A strict-correlation bound on the ground state of two electrons hopping on 6 sites in a row

A finite lattice model has two spin-polarized electrons, at most one per site. The sites are at A 0, B 1, C 2, D 3, E 4, F 5. The Coulomb pair energy 60/r is rounded to w = 60, 30, 20, 15, 12 at distances r = 1, 2, 3, 4, 5. A trap 18r² around C gives the rounded site energies v = A 72, B 18, C 0, D 18, E 72, F 162. With n_i counting the particles on site i, the Hamiltonian is Ĥ = T + Σ v_i n_i + W, where W is the total repulsion and T hops with amplitude −t = −20 along the bonds AB, BC, CD, DE, EF. E₀ is its lowest eigenvalue.

Bounds are rounded outwards (lower ones down, upper ones up). Gaps come from the printed numbers.

The pair energies are
   B  C  D  E  F
A 60 30 20 15 12
B    60 30 20 15
C       60 30 20
D          60 30
E             60

Upper bounds. Without hopping, the best configuration (list of occupied sites) is BD, with repulsion 30 and site energy 36, so E₀ ≤ 66. A trial vector from diagonalizing 15 states gives E₀ ≤ 30.51, with ⟨n⟩ = A 0.10, B 0.71, C 0.36, D 0.71, E 0.11, F 0.003 (rounding makes them total 1.99). Gaps are relative to the 35.49 that hopping gains.

Lower bounds. For any potential u, Ĥ = (T + Σ (v_i + u_i) n_i) + (W − Σ u_i n_i). The first part describes free fermions, and is at least the sum of its lowest filled levels, which are rounded down here. The second is classical, and is at least its minimum over the 15 configurations.
1. Take u = 0. The filled levels sum to −22.25 + 11.26 = −10.99. The classical minimum is 12, at AF. So E₀ ≥ 1.01 (gap 83%).
2. Take u = −v, which leaves bare hopping. The filled levels sum to −36.04 − 24.94 = −60.98. The classical minimum is 30 + 36 = 66, at BD. So E₀ ≥ 5.02 (gap 72%).
3. Take the mean field of the trial occupations, Σ_{j≠i} w_ij ⟨n_j⟩, rounded and shifted: u = (22, 4, 45, 5, 22, 0). The filled levels sum to 0.27 + 17.20 = 17.47. The classical minimum is 30 − 67 = −37, at AC (tied with CE). So E₀ ≥ −19.53 (gap 141%).
4. Maximize over u, which is Kohn–Sham theory with the strictly correlated functional, and round: u = (10, 38, 65, 37, 10, 0). The filled levels sum to 26.96 + 44.36 = 71.32. The classical minimum is 30 − 75 = −45, at AC (tied with BD, CE and CF). So E₀ ≥ 26.32 (gap 12%).

Before u is rounded, mixtures of the free ground states and of the classical minima share one density, A 0.15, B 0.67, C 0.33, D 0.67, E 0.17, F 0.005 (uncertified). The determinant of the filled levels is itself a trial state, with energy at most 31.7. The gap of 4.19 has two sources: the trial vector lies 0.85 above step 4's sum of levels and 3.34 above its classical minimum. Eight of the vector's likeliest configurations are
configuration | repulsion W | Σu | W − Σu above its minimum | probability
BD | 30 | 75 | 0 | 0.504
CD | 60 | 102 | 3 | 0.146
BC | 60 | 103 | 2 | 0.141
BE | 20 | 48 | 17 | 0.066
AD | 20 | 47 | 18 | 0.060
CE | 30 | 75 | 0 | 0.039
AC | 30 | 75 | 0 | 0.033
AE | 15 | 20 | 40 | 0.0064

Changing the hopping, with u optimized anew and each gap relative to that hopping's gain:
t | E₀ ≥, with u = 0 | E₀ ≥, best u | E₀ ≤ | gap
1 | 29.8 | 65.7532 | 65.7904 | 18%
3 | 28.8 | 63.961 | 64.256 | 17%
10 | 20.1 | 50.91 | 52.82 | 14%
20 | 1.0 | 26.32 | 30.51 | 12%
30 | −21.8 | −0.07 | 5.36 | 9.0%
100 | −213.2 | −197.84 | −192.79 | 2.0%